Bounds on the lowest ²E₁′ and ⁴A₂′ levels of LiH₅⁵⁺ (centred pentagon, R = 1.5 bohr)

Three electrons move in the continuum around fixed nuclei: H(1), H(2), H(3), H(4) and H(5) go round a regular pentagon, at a distance R from Li at its centre, where R = 1.5. In atomic units Ĥ = h₁ + h₂ + h₃ + 1/r₁₂ + 1/r₁₃ + 1/r₂₃, with h = −∇²/2 − 3/r_Li − 1/r_H(1) − 1/r_H(2) − 1/r_H(3) − 1/r_H(4) − 1/r_H(5). Energies omit the nuclear repulsion, 5·3/1.5 + 5·1/1.7633 + 5·1/2.8532 ≈ 14.588. The point group is D5h, with Li at (0, 0, 0) and H(1) at (1.50, 0, 0) and the others placed by symmetry. In each of the sectors ²E₁′ (transforming like x) and ⁴A₂′, the levels are E₀ ≤ E₁ ≤ …, with each multiplet counted once. Enclose E₀.

Bounds are rounded outwards (lower ones and ρ down, upper ones up). Percentage gaps come from the printed numbers.

The simplest bound unites the centres. With the hydrogen-like g_A = −∇²/2 − 8/r_A, h = (3/8)g_Li + (1/8)g_H(1) + (1/8)g_H(2) + (1/8)g_H(3) + (1/8)g_H(4) + (1/8)g_H(5), so dropping the repulsion and filling each g's shells gives at least −72 for doublets (1s² 2s) and −48 for quartets (1s 2s 2p). The states of h below −1.51 are counted by the eigenvalues above 1 of its Birman–Schwinger kernel. Expanding that in 1710 Sturmians, with a bound on the rest, shows that eigenvalue number 29 is at most 0.986, so there are only 28: 5×a₁′ + 4×e₁′ + 3×a₂″ + 3×e₂′ + 2×e₁″ + e₂″. Gaussian orbitals |i⟩ approximate those, and 2×a₂″ + 3×a₁′ + 2×e₂′ + e₁″ + e₁′ more allow for correlation. Bounds on their residuals prove h ≥ Σ eᵢ|i⟩⟨i| − 1.51(1 − P), where P projects on all 41. These are the main ones used below, with their radius about the centre of charge, their mean inverse distance from each kind of centre (which shows where they sit) and their e:

orbital | √⟨r²⟩ | ⟨1/r_Li⟩ | ⟨1/r_H(1)⟩ | e
1a₁′ | 0.577 | 3.00 | 0.67 | −7.840
1e₁′ | 1.38 | 0.91 | 0.71 | −4.453
2a₁′ | 1.58 | 1.05 | 0.68 | −4.163
1a₂″ | 1.34 | 0.97 | 0.57 | −3.857
1e₂′ | 1.8 | 0.65 | 0.69 | −3.281
1e₁″ | 2.0 | 0.60 | 0.51 | −2.676
2e₁′ | 2.3 | 0.67 | 0.50 | −2.511
3e₁′ | 2.7 | 0.44 | 0.42 | −1.858
4e₁′ | 3.8 | 0.41 | 0.34 | −1.564

Without repulsion a configuration has its bare energy, the sum of its e. Bazley's projection restores part of the repulsion: by Cauchy–Schwarz, 1/r₁₂ is at least the operator that is (Q r₁₂ Q)⁻¹ on a set Q of orbital pairs and 0 elsewhere. One use of it is to split Ĥ into pairs, as half the sum of hᵢ + hⱼ + 2/rᵢⱼ. Each term is then above −10.838 (³E₁′) as a triplet and −12.684 (¹A₁′) as a singlet. That gives (3/4)(−10.838 − 12.684) ≥ −17.642 for doublets, which have on average 3/2 pairs of each kind, and (3/2)(−10.838) ≥ −16.257 for quartets, whose three pairs are all triplets. With the three projected repulsions kept together, a state with an electron outside P is only known to lie above the other two electrons' bound plus that electron's −1.51. That is a ceiling on the bounds, at −14.094 − 1.51 = −15.604 for doublets and −11.541 − 1.51 = −13.051 for quartets. With all pairs in Q, the sectors with the lowest bounds are:

sector | lowest configuration | bare | configurations | E₀ ≥
²E₁′ | (1a₁′)² 1e₁′ | −7.840 − 7.840 − 4.453 = −20.133 | 2416 | −17.067
²A₁′ | (1a₁′)² 2a₁′ | −7.840 − 7.840 − 4.163 = −19.843 | 1408 | −16.873
²A₂″ | (1a₁′)² 1a₂″ | −7.840 − 7.840 − 3.857 = −19.537 | 1292 | −16.439
²E₂′ | (1a₁′)² 1e₂′ | −7.840 − 7.840 − 3.281 = −18.961 | 2380 | −16.202
²E₁″ | (1a₁′)² 1e₁″ | −7.840 − 7.840 − 2.676 = −18.356 | 2194 | −15.718
⁴A₂′ | 1a₁′ (1e₁′)² | −7.840 − 4.453 − 4.453 = −16.746 | 541 | −14.692
⁴E₁′ | 1a₁′ 1e₁′ 2a₁′ | −7.840 − 4.453 − 4.163 = −16.456 | 1099 | −14.565
⁴E₁″ | 1a₁′ 1e₁′ 1a₂″ | −7.840 − 4.453 − 3.857 = −16.150 | 1044 | −14.068
⁴A₂″ | 1a₁′ 2a₁′ 1a₂″ | −7.840 − 4.163 − 3.857 = −15.860 | 568 | −13.901
⁴E₂′ | 1a₁′ 1e₁′ 1e₂′ | −7.840 − 4.453 − 3.281 = −15.574 | 1078 | −13.809

The next bare energies in ²E₁′ are (1a₁′)² 2e₁′ at −18.191, (1a₁′)² 3e₁′ at −17.538 and (1a₁′)² 4e₁′ at −17.244. The next bare energies in ⁴A₂′ are 1a₁′ 1e₁′ 2e₁′ at −14.804, 1a₁′ (1e₂′)² at −14.402 and 1a₁′ 1e₁′ 3e₁′ at −14.151. With Q limited to pairs of the lowest orbitals (67 s in all), the ceiling and the first two levels' bounds are:

orbitals | ²E₁′ ceiling | E₀ ≥ | E₁ ≥ | ⁴A₂′ ceiling | E₀ ≥ | E₁ ≥
3 | −15.811 | −17.349 | −16.813 | −13.514 | −14.834 | −14.404
4 | −15.750 | −17.286 | −16.752 | −13.208 | −14.817 | −14.404
5 | −15.746 | −17.283 | −16.748 | −13.108 | −14.817 | −14.404
8 | −15.742 | −17.269 | −16.744 | −13.105 | −14.798 | −14.107
13 | −15.720 | −17.213 | −16.069 | −13.076 | −14.745 | −13.425
20 | −15.717 | −17.209 | −15.772 | −13.075 | −14.742 | −13.161
28 | −15.712 | −17.194 | −15.727 | −13.069 | −14.727 | −13.143
34 | −15.661 | −17.141 | −15.673 | −13.065 | −14.717 | −13.132
41 | −15.604 | −17.067 | ceiling | −13.051 | −14.692 | −13.105

For a normalized ψ of K symmetrized correlated Gaussians, λ = ⟨Ĥ⟩ is an upper bound and r = (Ĥ − λ)ψ is the residual. If λ < ρ ≤ E₁, then (Ĥ − E₀)(Ĥ − ρ) ≥ 0, which gives Temple's E₀ ≥ λ − ‖r‖²/(ρ − λ). Even with half its kinetic energy, h is certified to stay above −14.1. So with T the electrons' kinetic energy and any s > 0, Ĥ + c ≥ (T + s)/2 for c = 42.3 + s/2. Dividing the product by Ĥ + c discounts the residual's short wavelengths, and gives the weighted bound E₀ ≥ λ − μ(ρ + c)/(ρ − λ) for a certified μ ≥ 2⟨r|(T + s)⁻¹|r⟩. Both norms are rounded up far enough to cover the rounding of λ.

²E₁′ has ρ = −15.604, s = 10 and c = 47.3:

K | λ | ‖r‖² | μ | Temple's bound | weighted bound | seconds
1 | −16.066 | 40.0 | 1.18 | −102.7 | −97.022 | 0.4
2 | −16.642 | 35.9 | 0.412 | −51.3 | −29.223 | 0.8
4 | −16.789 | 25.4 | 0.173 | −38.3 | −21.417 | 1.7
8 | −16.865 | 17.9 | 0.0729 | −31.1 | −18.698 | 5.1
16 | −16.890 | 11.6 | 0.0255 | −25.92 | −17.519 | 16
32 | −16.902 | 6.37 | 0.00819 | −21.81 | −17.102 | 59
64 | −16.9059 | 3.05 | 0.00217 | −19.25 | −16.9588 | 200

In the last row ρ − λ = 1.3019, so the weighted bound subtracts 0.00217·31.696/1.3019 ≤ 0.0529.

⁴A₂′ has ρ = −13.105, s = 10 and c = 47.3:

K | λ | ‖r‖² | μ | Temple's bound | weighted bound | seconds
1 | −13.946 | 22.0 | 0.855 | −40.2 | −48.711 | 0.4
2 | −14.451 | 22.7 | 0.323 | −31.4 | −22.657 | 0.7
4 | −14.582 | 16.2 | 0.105 | −25.6 | −17.013 | 2.0
8 | −14.636 | 9.33 | 0.0349 | −20.74 | −15.416 | 5.5
16 | −14.652 | 6.57 | 0.0122 | −18.90 | −14.922 | 17
32 | −14.6578 | 3.43 | 0.00323 | −16.87 | −14.7290 | 60
64 | −14.6591 | 1.69 | 0.000753 | −15.75 | −14.6757 | 250

In the last row ρ − λ = 1.5541, so the weighted bound subtracts 0.000753·34.195/1.5541 ≤ 0.0166.

Here are the lower bounds together. In brackets is each one's gap to the best upper bound, relative to the ionization energy (the ion's ground energy, from a separate trial function, less this level's upper bound: −13.955 + 16.905 = 2.950 for ²E₁′) and the mean electron repulsion (1.955 for ⁴A₂′).

method | ²E₁′ | ⁴A₂′
united centres | −72 (1868%) | −48 (1705%)
bare | −20.133 (109%) | −16.746 (107%)
pairs | −17.642 (25%) | −16.257 (82%)
Bazley, 41 orbitals | −17.067 (5.5%) | −14.692 (1.7%)
Temple | −19.25 (79%) | −15.75 (56%)
weighted | −16.9588 (1.8%) | −14.6757 (0.85%)
E₀ ∈ | [−16.9588, −16.9059] | [−14.6757, −14.6591]

⁴A₂′ − ²E₁′ is in [2.2302, 2.2997], and the first row whose bound on ⁴A₂′ proves that order is "bare". Adding at least 14.587 for the centres puts ²E₁′ above −2.372, at least 5.350 above separated ground-state Li⁺ + H + H⁺ + H⁺ + H⁺ + H⁺ (at most −(3 − 5/16)² − 1/2 ≤ −7.722, by a screened 1s² trial function). Adding at least 14.587 for the centres puts ⁴A₂′ above −0.089, at least 5.411 above separated ground-state Li²⁺ + H + H + H⁺ + H⁺ + H⁺ (−9/2 − 1/2 − 1/2 = −5.5). The lowest doublet is ²E₁′, as the same methods give ²A₁′ ≥ −16.873, ²A₂″ ≥ −16.439, ²E₂′ ≥ −16.202 and at least −15.718 in every other sector. The lowest quartet is ⁴A₂′, as the same methods give ⁴E₁′ ≥ −14.565, ⁴E₁″ ≥ −14.068, ⁴A₂″ ≥ −13.901 and at least −13.809 in every other sector. The last trial functions have these means, which are not bounds (Σ runs over the electrons or their pairs, and equivalent centres are averaged):

state | kinetic energy | r₁₂ | Σ1/rᵢⱼ | Σ1/r_Li | Σ1/r_H(1)
²E₁′ | 8.432 | 1.43 | 2.912 | 6.043 | 2.024
⁴A₂′ | 7.112 | 1.79 | 1.955 | 4.486 | 2.054